Enclosing the natural occupation numbers of pyrimidinium

Pyrimidinium, C₄H₅N₂⁺, is the planar ring NH–CH–N–CH–CH–CH, numbered 1 to 6 in that order. The ring atoms lie on a circle in the yz plane, with z pointing from its centre to N1 and numbers increasing from +z towards +y, and outside bonds are radial. It has N1–C2 = 1.35, C2–N3 = 1.31, N3–C4 = 1.34, C4–C5 = 1.41, C5–C6 = 1.39, C6–N1 = 1.35, N–H = 1.01 and C–H = 1.09 Å. Ĥ is the Coulomb Hamiltonian of 6 π electrons (36 more are frozen) in 6 orbitals: π₁² π₂² π₃² of Hartree–Fock (RHF) in cc-pVDZ, and the 3 virtual π combinations closest to the STO-3G space. Its rounded integrals define a finite-basis problem, not the continuum one. Energies are in mEh, with totals counted from E(RHF) = −263.070 Eh. The Fock levels are π₁ −823 (46% on N1), π₂ −659 (41% on N3), π₃ −588 (43% on C5), π₄ −62 (39% on C4), π₅ −4 (32% on C2) and π₆ 200 (25% on C4). Percentages are uncertified weights of orbitals on atoms and, below, of vectors in excitations i → a of the RHF determinant (only the largest are listed).

ψ is the lowest of 175 ¹A′ states (in Cs), and n₁ ≥ … ≥ n₆ are the eigenvalues of its spin-summed one-electron density matrix. Given sharp floors L under its energy and β under the next level, bound them from the energies E and occupations of trial states φ: configuration interaction truncated by excitation rank. Bounds are rounded outwards. Widths are taken from the printed bounds; other table entries, intermediate steps and diagnostics use unrounded values.

As an exception, sums of occupations come from their rounded bounds. The margin (±) from Weyl's inequality is rounded up.

The second ¹A′ level (54% π₃ → π₄), rounded down, is β = 180. A verified Cholesky factorization of Ĥ − β plus a rank-one term proves that only ψ lies below it (this step needs the whole matrix, and is not timed below). A converged Temple bound gives L ≈ −65.065. By Eckart, the angle between φ and ψ has sin²θ ≤ (E − L)/(β − L). Half of any orbital's occupation is a probability, sin²α, and no measurement separates two states by more than their angle, so α moves by at most θ. By min–max this holds for each n_k.

CISD lies 3.9399 above L, so θ ≤ arcsin √(3.9399/245.065) ≈ 0.1272. Its n₄ = 0.0623 has α = 0.1774, so ψ's lies between 2 sin²(0.1774 − θ) and 2 sin²(0.1774 + θ), in [0.005, 0.180]. Its n₃ = 1.9351 has α = 1.3897, so ψ's lies between 2 sin²(1.3897 − θ) and 2 sin²(1.3897 + θ), in [1.815, 1.995]. Weyl's inequality with the trace distance gives only n₄ = 0.0623 ± 0.254, which does not even prove it positive. The last column divides by the uncertified true n₄ = 0.0740.
φ | dimension | ms to find φ | E − L | θ ≤ | true θ (uncertified) | n₃ of φ | of ψ | n₄ of φ | of ψ | width/n₄
RHF | 1 | <0.1 | 65.1 | 0.542 | 0.30 | 2 | [1.468, 2] | 0 | [0, 0.532] | 7.2
CISD | 55 | 0.9 | 3.94 | 0.128 | 0.059 | 1.9351 | [1.815, 1.995] | 0.0623 | [0.005, 0.180] | 2.4
CISDT | 120 | 1 | 2.58 | 0.103 | 0.043 | 1.9313 | [1.837, 1.987] | 0.0661 | [0.012, 0.159] | 2.0
CISDTQ | 165 | 2 | 0.0344 | 0.0119 | 0.0038 | 1.9233 | [1.913, 1.933] | 0.0739 | [0.065, 0.084] | 0.26
CISDTQ5 | 174 | 3 | 0.0218 | 0.00944 | 0.0029 | 1.9232 | [1.915, 1.931] | 0.0740 | [0.066, 0.082] | 0.22

With CISDTQ5's θ ≤ 0.00944:
occupation | φ's natural orbital | in φ | α | in ψ
n₁ | 99% π₁ | 1.9690 | 1.4459 | [1.9641, 1.9735]
n₂ | 91% π₂ | 1.9386 | 1.3946 | [1.931, 1.945]
n₃ | 90% π₃ | 1.9232 | 1.3736 | [1.915, 1.931]
n₄ | 97% π₅ | 0.0740 | 0.1935 | [0.066, 0.082]
n₅ | 97% π₄ | 0.0638 | 0.1795 | [0.057, 0.071]
n₆ | 99% π₆ | 0.0315 | 0.1258 | [0.0269, 0.0364]

The weak occupations, from n₄ on, add up to [0.149, 0.190], while 6 less the others gives [0.150, 0.190]. Between 0.02 and 1.98, a common rule for choosing active orbitals, lie n₁ to n₆, and provably no others. Lowering L by 0.1 would widen n₄ to [0.058, 0.092], by 1 to [0.033, 0.131] and by 10 to [0, 0.294].